At which order in the interaction does each density-matrix bound fail? Cyclotrisilane (Si₃H₆), (6e, 6o)

The model geometry is D3h, with these bond lengths in Å: Si1–Si2, Si1–Si3, Si2–Si3 2.34; Si1–H1, Si1–H2, Si2–H3, Si2–H4, Si3–H5, Si3–H6 1.47. Angle: H1–Si1–Si2 122°. Dihedral: Si3–Si1–Si2–H3 about −111°. H is the Coulomb Hamiltonian of 6 electrons in the 6 active orbitals of a ¹A₁ CASSCF/cc-pVDZ solution, with 21 inner orbitals (9 a₁, 2 a₂, 4 b₁, 6 b₂) kept full. The orbitals listed are the canonical Hartree–Fock orbitals of this H. This finite model is defined by its integrals in double precision, and its lower bounds say nothing about the continuum.

Orbitals (C2v labels; main atomic weights):
1 (a₁): σ(Si–Si); Si 3p 62%, Si 3s 36%
2 (a₁): σ(Si2–Si3); Si2/Si3 3p 76%, Si1 3s 9%
3 (b₂): σ(Si1–Si2, Si1–Si3); Si1 3p 49%, Si2/Si3 3p 35%
4 (b₂): σ*(Si–Si); Si 3p 93%
5 (a₁): σ*(Si1–Si2, Si1–Si3); Si2/Si3 3p 29%, Si1 3s 29%, Si2/Si3 3s 15%
6 (b₂): σ*(Si2–Si3); Si2/Si3 3s 43%, Si2/Si3 3p 28%

The determinant Φ with occupations |222000⟩ lies at −870.2271 hartree. E is H's lowest singlet eigenvalue, in millihartree (mEh) from there, and −E will be called the correlation energy. Now let F be Φ's Fock operator and H(λ) = F + λ(H − F), with integrals again in double precision. E(λ) is its lowest singlet eigenvalue minus ⟨Φ|H(λ)|Φ⟩. How do the lower bounds on E(λ)/λ² depend on λ?

Energy bounds are rounded outwards (lower ones down, upper ones up). The gaps and percentages that follow come from the printed numbers, and are rounded up where marked ≤.

⟨H⟩ is linear in the one- and two-electron density matrices (the moments), so its minimum under conditions that every state obeys is a lower bound, here certified in interval arithmetic. The minimizing moments are called the optimum. With annihilators a, occupations n = a†a and their total N, ⟨B†B⟩ ≥ 0 for any linear combination B of monomials aa (D), a†a† (Q) or a†a (G). For aaa (T1) or a†aa (T2), the three-electron terms cancel in ⟨B†B + BB†⟩ ≥ 0. The moments are spin-invariant, and obey the sum rules ⟨X(N − 6)⟩ = ⟨XS_z⟩ = 0 for X = 1 or a†a.

The orbital energies are −660, −359, −359, 322, 331, 331 mEh. As λ → 0, E/λ² tends to the MP2 energy. In it, moving electrons i,j → a,b gives −c(x² + y² − xy)/Δ, with the repulsion integrals x = (i,a|j,b) and y = (i,b|j,a), the rise Δ in orbital energies, and c = 1, 2 or 4 orderings of the indices. The largest terms are:
2,3 → 4,5: (2,4|3,5) = −30 and (2,5|3,4) = −30, so −4×(30² + 30² − 30×30)/1371 = −2.6
1,3 → 4,5: (1,4|3,5) = −13 and (1,5|3,4) = −33, so −4×(13² + 33² − 13×33)/1672 = −2.0
1,2 → 4,6: (1,4|2,6) = 13 and (1,6|2,4) = 33, so −4×(13² + 33² − 13×33)/1672 = −2.0
1,3 → 5,6: (1,5|3,6) = −28 and (1,6|3,5) = −28, so −4×(28² + 28² − 28×28)/1681 = −1.9
3,3 → 4,4: (3,4|3,4) = 43, so −43²/1362 = −1.4
2,2 → 4,4: (2,4|2,4) = 43, so −43²/1362 = −1.4
2,2 → 4,6: (2,4|2,6) = −30, so −2×30²/1371 = −1.3
From unrounded integrals, all terms add up to −23.05 (uncertified).

Bounds on E/λ², from above by the numerically exact full-CI state Ψ, with each gap as a share of that correlation energy. Pauli caps each spin orbital at one electron, and – was not solved.
λ | weight of Φ | upper | D+Pauli | DQ | DG | DQG | DQG+T1 | DQG+T1+T2
1/32 | 0.99999 | −23.3102 | −17527 (75090%) | −82.9 (256%) | −24.464 (4.9%) | −24.078 (3.3%) | −23.3983 (0.38%) | –
1/16 | 0.99994 | −23.5720 | −8927 (37771%) | −83.5 (254%) | −24.748 (5.0%) | −24.349 (3.3%) | −23.6610 (0.38%) | –
1/8 | 0.9997 | −24.1134 | −4627 (19089%) | −84.6 (251%) | −25.337 (5.1%) | −24.910 (3.3%) | −24.2051 (0.38%) | −24.1136 (≤ 0.00083%)
1/4 | 0.9989 | −25.2740 | −2479 (9708%) | −87.0 (244%) | −26.607 (5.3%) | −26.117 (3.3%) | −25.3750 (0.40%) | −25.2747 (0.0028%)
1/2 | 0.9944 | −27.9642 | −1404 (4921%) | −92.6 (231%) | −29.591 (5.8%) | −28.935 (3.5%) | −28.1098 (0.52%) | −27.9686 (0.016%)
1 | 0.964 | −35.5442 | −859 (2317%) | −110.6 (211%) | −38.27 (7.7%) | −37.034 (4.2%) | −35.994 (1.3%) | −35.5941 (0.14%)
2 | 0.369 | −80.437 | −578 (619%) | −557 (592%) | −89.54 (11%) | −85.83 (6.7%) | −82.115 (2.1%) | −81.329 (1.1%)
−1/2 | 0.9972 | −19.6035 | −1631 (8220%) | −74.9 (282%) | −20.566 (4.9%) | −20.288 (3.5%) | −19.7051 (0.52%) | −19.6045 (0.0051%)
−1 | 0.992 | −17.0460 | −934 (5379%) | −68.8 (304%) | −17.953 (5.3%) | −17.705 (3.9%) | −17.1791 (0.78%) | −17.0496 (0.021%)
seconds at λ = 1 | – | – | 0.03 | 0.04 | 0.07 | 0.09 | 0.2 | 0.6

If a gap in E goes as λᵖ, then doubling λ multiplies the gap in E/λ² by 2ᵖ⁻².
conditions | λ | p
D+Pauli | 1/32 to 1/16 | 2 + log₂(8903.428/17503.6898) = 1.0
DQ | 1/32 to 1/16 | 2 + log₂(59.928/59.5898) = 2.0
DG | 1/32 to 1/16 | 2 + log₂(1.176/1.1538) = 2.0
DQG | 1/32 to 1/16 | 2 + log₂(0.777/0.7678) = 2.0
DQG+T1 | 1/32 to 1/16 | 2 + log₂(0.0890/0.0881) = 2.0
DQG+T1+T2 | 1/2 to 1 | 2 + log₂(0.0499/0.0044) = 5.5
To judge by these couplings: D+Pauli fails already at first order; DQ, DG, DQG and DQG+T1 get the second-order (MP2) term wrong; DQG+T1+T2 has an error that falls much faster than λ².

An eigenvalue is the least value of a condition's mean square over B with coefficients of norm 1. These are uncertified, like the moments below (– if above −10⁻⁵).
λ | 1/8 | 1/4 | 1/2 | 1 | 2 | −1/2 | −1
G at the DQ optimum | −0.0024 | −0.010 | −0.045 | −0.22 | −2.0 | −0.029 | −0.090
T1 at the DQG optimum | −0.00002 | −0.00007 | −0.00038 | −0.0023 | −0.063 | −0.00017 | −0.00063
T2 at the DQG optimum | −0.00003 | −0.00014 | −0.00065 | −0.0043 | −0.10 | −0.00030 | −0.0011

At λ = 1/4, the DQ optimum violates G, for example on orbitals 4 [σ*(Si–Si)] and 5 [σ*(Si1–Si2, Si1–Si3)]. Take B₁ = a†₄↑a₅↓ and B₂ = a†₅↑a₄↓.
rounded mean of | Ψ | DQ
B₁†B₁ = (1−n₄↑)n₅↓ = n₅↓ − n₄↑n₅↓ | 0.0003 | −0.0001
B₂†B₂ = n₄↓(1−n₅↑) = n₄↓ − n₄↓n₅↑ | 0.0003 | −0.0001
B₁†B₂ = a†₅↓a₄↑a†₅↑a₄↓ = −a†₅↑a†₅↓a₄↓a₄↑ | −0.0001 | −0.0007
The last column's −0.0001 for B₁ is already impossible, and the cross term makes it worse. For B = B₁ + B₂, ⟨B†B⟩ = −0.0001 − 0.0001 − 2×0.0007 = −0.0016, against 0.0004 in Ψ.

At λ = 1/4, the DQG optimum violates T1, for example on orbitals 1 [σ(Si–Si)], 2 [σ(Si2–Si3)], 3 [σ(Si1–Si2, Si1–Si3)], 5 [σ*(Si1–Si2, Si1–Si3)] and 6 [σ*(Si2–Si3)]. Take B₁ = a₆↑a₃↑a₁↑ and B₂ = a₅↑a₂↑a₁↑ (braces are anticommutators).
rounded mean of | Ψ | DQG
{B₁†, B₁} = n₁↑n₃↑n₆↑ + (1−n₁↑)(1−n₃↑)(1−n₆↑) = 1 − n₁↑ − n₃↑ − n₆↑ + n₁↑n₃↑ + n₁↑n₆↑ + n₃↑n₆↑ | 0.00014 | 0.00006
{B₂†, B₂} = n₁↑n₂↑n₅↑ + (1−n₁↑)(1−n₂↑)(1−n₅↑) | 0.00014 | 0.00006
{B₁†, B₂} = [n₁↑ + (1−n₁↑)]a†₃↑a†₆↑a₅↑a₂↑ = a†₃↑a†₆↑a₅↑a₂↑ | −0.00006 | −0.00010
In the last column the cross term's size exceeds the Cauchy–Schwarz limit √(0.00006×0.00006) = 0.00006. For B = B₁ + B₂, ⟨B†B + BB†⟩ = 0.00006 + 0.00006 − 2×0.00010 = −0.00008, against 0.00016 in Ψ.

At λ = 1/4, the DQG optimum violates T2, for example on orbitals 1 [σ(Si–Si)], 2 [σ(Si2–Si3)], 3 [σ(Si1–Si2, Si1–Si3)], 4 [σ*(Si–Si)], 5 [σ*(Si1–Si2, Si1–Si3)] and 6 [σ*(Si2–Si3)]. Take B₁ = a†₆↓a₄↑a₁↑, B₂ = a†₆↓a₅↑a₃↑ and B₃ = a†₆↓a₆↑a₂↑.
rounded mean of | Ψ | DQG
{B₁†, B₁} = n₁↑n₄↑(1−n₆↓) + (1−n₁↑)(1−n₄↑)n₆↓ = n₆↓ + n₁↑n₄↑ − n₁↑n₆↓ − n₄↑n₆↓ | 0.000336 | 0.000380
{B₂†, B₂} = n₃↑n₅↑(1−n₆↓) + (1−n₃↑)(1−n₅↑)n₆↓ | 0.000254 | 0.000302
{B₃†, B₃} = n₂↑n₆↑(1−n₆↓) + (1−n₂↑)(1−n₆↑)n₆↓ | 0.000202 | 0.000109
{B₁†, B₂} = [(1−n₆↓) + n₆↓]a†₁↑a†₄↑a₅↑a₃↑ = a†₁↑a†₄↑a₅↑a₃↑ | 0.000137 | 0.000147
{B₁†, B₃} = [(1−n₆↓) + n₆↓]a†₁↑a†₄↑a₆↑a₂↑ = a†₁↑a†₄↑a₆↑a₂↑ | −0.000137 | −0.000147
{B₂†, B₃} = [(1−n₆↓) + n₆↓]a†₃↑a†₅↑a₆↑a₂↑ = a†₃↑a†₅↑a₆↑a₂↑ | 0.000100 | 0.000084
For B = B₁ − B₂ + 2B₃, the last column gives ⟨B†B + BB†⟩ = 0.000380 + 0.000302 + 4×0.000109 − 2×0.000147 − 4×0.000147 − 4×0.000084 = −0.000100, against 0.000176 in Ψ.

At λ = 2, the DQ optimum violates G, for example on orbitals 1 [σ(Si–Si)] and 4 [σ*(Si–Si)]. For B = a†₁↑a₄↑, B†B = (1−n₁↑)n₄↑ = n₄↑ − n₁↑n₄↑ has the mean 0.068 in Ψ, but −0.500 in that optimum.

At λ = −1, the DG optimum violates Q, for example on orbitals 2 [σ(Si2–Si3)], 3 [σ(Si1–Si2, Si1–Si3)], 4 [σ*(Si–Si)] and 5 [σ*(Si1–Si2, Si1–Si3)]. Take B₁ = a†₅↑a†₅↓, B₂ = a†₄↑a†₄↓, B₃ = a†₃↑a†₃↓ and B₄ = a†₂↑a†₂↓.
rounded mean of | Ψ | DG
B₁†B₁ = (1−n₅↑)(1−n₅↓) = 1 − n₅↑ − n₅↓ + n₅↑n₅↓ | 0.9958 | 0.9964
B₂†B₂ = (1−n₄↑)(1−n₄↓) = 1 − n₄↑ − n₄↓ + n₄↑n₄↓ | 0.9955 | 0.9960
B₃†B₃ = (1−n₃↑)(1−n₃↓) = 1 − n₃↑ − n₃↓ + n₃↑n₃↓ | 0.0018 | 0.0019
B₄†B₄ = (1−n₂↑)(1−n₂↓) = 1 − n₂↑ − n₂↓ + n₂↑n₂↓ | 0.0018 | 0.0019
B₁†B₂ = a₅↓a₅↑a†₄↑a†₄↓ = a†₄↑a†₄↓a₅↓a₅↑ | 0.0010 | 0.0011
B₁†B₃ = a₅↓a₅↑a†₃↑a†₃↓ = a†₃↑a†₃↓a₅↓a₅↑ | 0.0211 | 0.0204
B₁†B₄ = a₅↓a₅↑a†₂↑a†₂↓ = a†₂↑a†₂↓a₅↓a₅↑ | 0.0166 | 0.0264
B₂†B₃ = a₄↓a₄↑a†₃↑a†₃↓ = a†₃↑a†₃↓a₄↓a₄↑ | 0.0234 | 0.0260
B₂†B₄ = a₄↓a₄↑a†₂↑a†₂↓ = a†₂↑a†₂↓a₄↓a₄↑ | 0.0234 | 0.0260
B₃†B₄ = a₃↓a₃↑a†₂↑a†₂↓ = a†₂↑a†₂↓a₃↓a₃↑ | 0.0008 | −0.0010
For B = B₁ + B₂ − 14B₃ − 15B₄, the last column gives ⟨B†B⟩ = 0.9964 + 0.9960 + 196×0.0019 + 225×0.0019 + 2×0.0011 − 28×0.0204 − 30×0.0264 − 28×0.0260 − 30×0.0260 − 420×0.0010 = −0.4967, against 0.6411 in Ψ.

The DQ gap is 28 times the DG gap with repulsion (λ = 1), and 57 times it with attraction (λ = −1).